An acceptor in a spherical valence band under uniaxial strain

The Luttinger parameters are γ₁ = 1 and γ₂ = γ₃ = 0.25. With spin-3/2 matrices J, in effective atomic units, H = 0.8125p² − 0.25(p·J)² − 0.05J_z² − 1/r. Enclose E, the lowest level with F_z = L_z + J_z = 1/2 and odd parity, in the 3D continuum.

Bounds are rounded outwards (lower ones down, upper ones up). Gaps and percentages come from the printed numbers.

The bands' inverse masses are 0.5 and 1.5. At p = 0 the states J_z = 3/2, 1/2, −1/2, −3/2 have energies −0.1125, −0.0125, −0.0125 and −0.1125, so the lowest edge is E₀ = −0.1125. The kinetic energy is ½p·Gp for a 12×12 matrix G, whose symmetric choice has eigenvalues 0 (×4), 1.25 (×6) and 2.25 (×2). The momenta commute, so ½iε_abc J_c can be added to G_ab for free, which makes them 0.5 (×10) and 3.5 (×2).

The kinetic energy is at least 0.25p², and the sector's lowest Coulomb level has n = 2, so E ≥ −1/(2·0.5·2²) − 0.1125 ≥ −0.3625. From above, the trial function r e^(−λr) with nℓ, m, spin = 2p, −1, 3/2 has ⟨H⟩ = 0.55λ² − 0.5λ − 0.1125, and λ = 0.45 gives E ≤ −0.2261.

To prove E ≥ ε, show that H − ε has no negative eigenvalue. For a share t of the kinetic energy, write H − ε = [t(p² + λ²)/2 − 1/r] + W. The bracket is diagonal in the Sturmians, which are Coulomb functions with the common exponent λ and ⟨1/r⟩ = 1. Its entries are tλn − 1, with n = radial nodes + ℓ + 1, so only the first few are negative. W is a sum of squares ‖Xψ‖². Projecting each Xψ on a few Sturmians can only lower it, and leaves a finite matrix (Bazley–Fox).

Now every square is projected on n ≤ N + 1 and ℓ ≤ max ℓ + 1. The upper bound is Rayleigh–Ritz's on n ≤ N, with its own λ, and both are checked in interval arithmetic.
N | max ℓ | functions | λ | t | lower | upper | gap/binding | seconds, given λ
2 | 1 | 3 | 0.85 | 0.498 | −0.3029 | −0.270 | 0.18 | 0.1
3 | 2 | 6 | 0.85 | 0.498 | −0.2993 | −0.274 | 0.14 | 0.09
4 | 3 | 13 | 0.85 | 0.498 | −0.29847 | −0.2969 | 0.0085 | 0.1
6 | 5 | 31 | 0.85 | 0.498 | −0.298172 | −0.29795 | 0.0012 | 0.1
8 | 6 | 53 | 0.85 | 0.498 | −0.298115 | −0.298068 | 2.5e-4 | 0.1
11 | 7 | 102 | 0.85 | 0.498 | −0.2980941 | −0.2980826 | 6.2e-5 | 0.2
15 | 8 | 162 | 0.85 | 0.498 | −0.2980885 | −0.29808612 | 1.3e-5 | 0.2
21 | 9 | 300 | 0.85 | 0.498 | −0.29808689 | −0.29808640 | 2.6e-6 | 0.5
29 | 11 | 524 | 0.85 | 0.498 | −0.29808654 | −0.29808642 | 6.5e-7 | 1
The binding energy obeys 0.18558642 ≤ E₀ − E ≤ 0.18558654, and relative gaps use its lower end. The earlier lower bound falls short of the best upper one by 35% (heaviest mass).

At N = 15 and ε = −0.2980885, W = ½p·(G − 0.498)p + diag(0.005686, 0.105686, 0.105686, 0.005686).

Keeping only the lowest angular momenta, at N = 15 and the same λ, with t searched afresh:
max ℓ | its weight in ψ at N = 29 (uncertified) | lower | upper
1 | 0.9614 | −0.3011 | −0.275
3 | 0.0385 | −0.2980945 | −0.298043
5 | 8.0e-5 | −0.2980885 | −0.29808607

The best Ritz function's moments (uncertified), with the first trial's in brackets, are ⟨1/r⟩ ≈ 0.445 (0.225), ⟨r⟩ ≈ 2.88 (5.56), ⟨p²⟩ ≈ 0.835 (0.203), ⟨J_z⟩ ≈ 0.829 (1.50) and ⟨J_z²⟩ ≈ 1.51 (2.25).

Other levels, bounded the same way:
sector | level | lower | upper | level − E ≥ | ≤
F_z = 3/2, even | 1 | −0.75370 | −0.75364 | −0.45562 | −0.45555
F_z = 1/2, even | 1 | −0.67135 | −0.67128 | −0.37327 | −0.37319
F_z = 3/2, odd | 1 | −0.32141 | −0.32140 | −0.02333 | −0.02331

Varying the coefficient of J_z²:
coefficient of J_z² | E₀ | binding at least | at most
0 | 0 | 0.23403 | 0.23404
−0.025 | −0.05625 | 0.20687 | 0.20689
−0.05 | −0.1125 | 0.18558 | 0.18559
−0.1 | −0.225 | 0.15842 | 0.15844
−0.2 | −0.45 | 0.13709 | 0.13710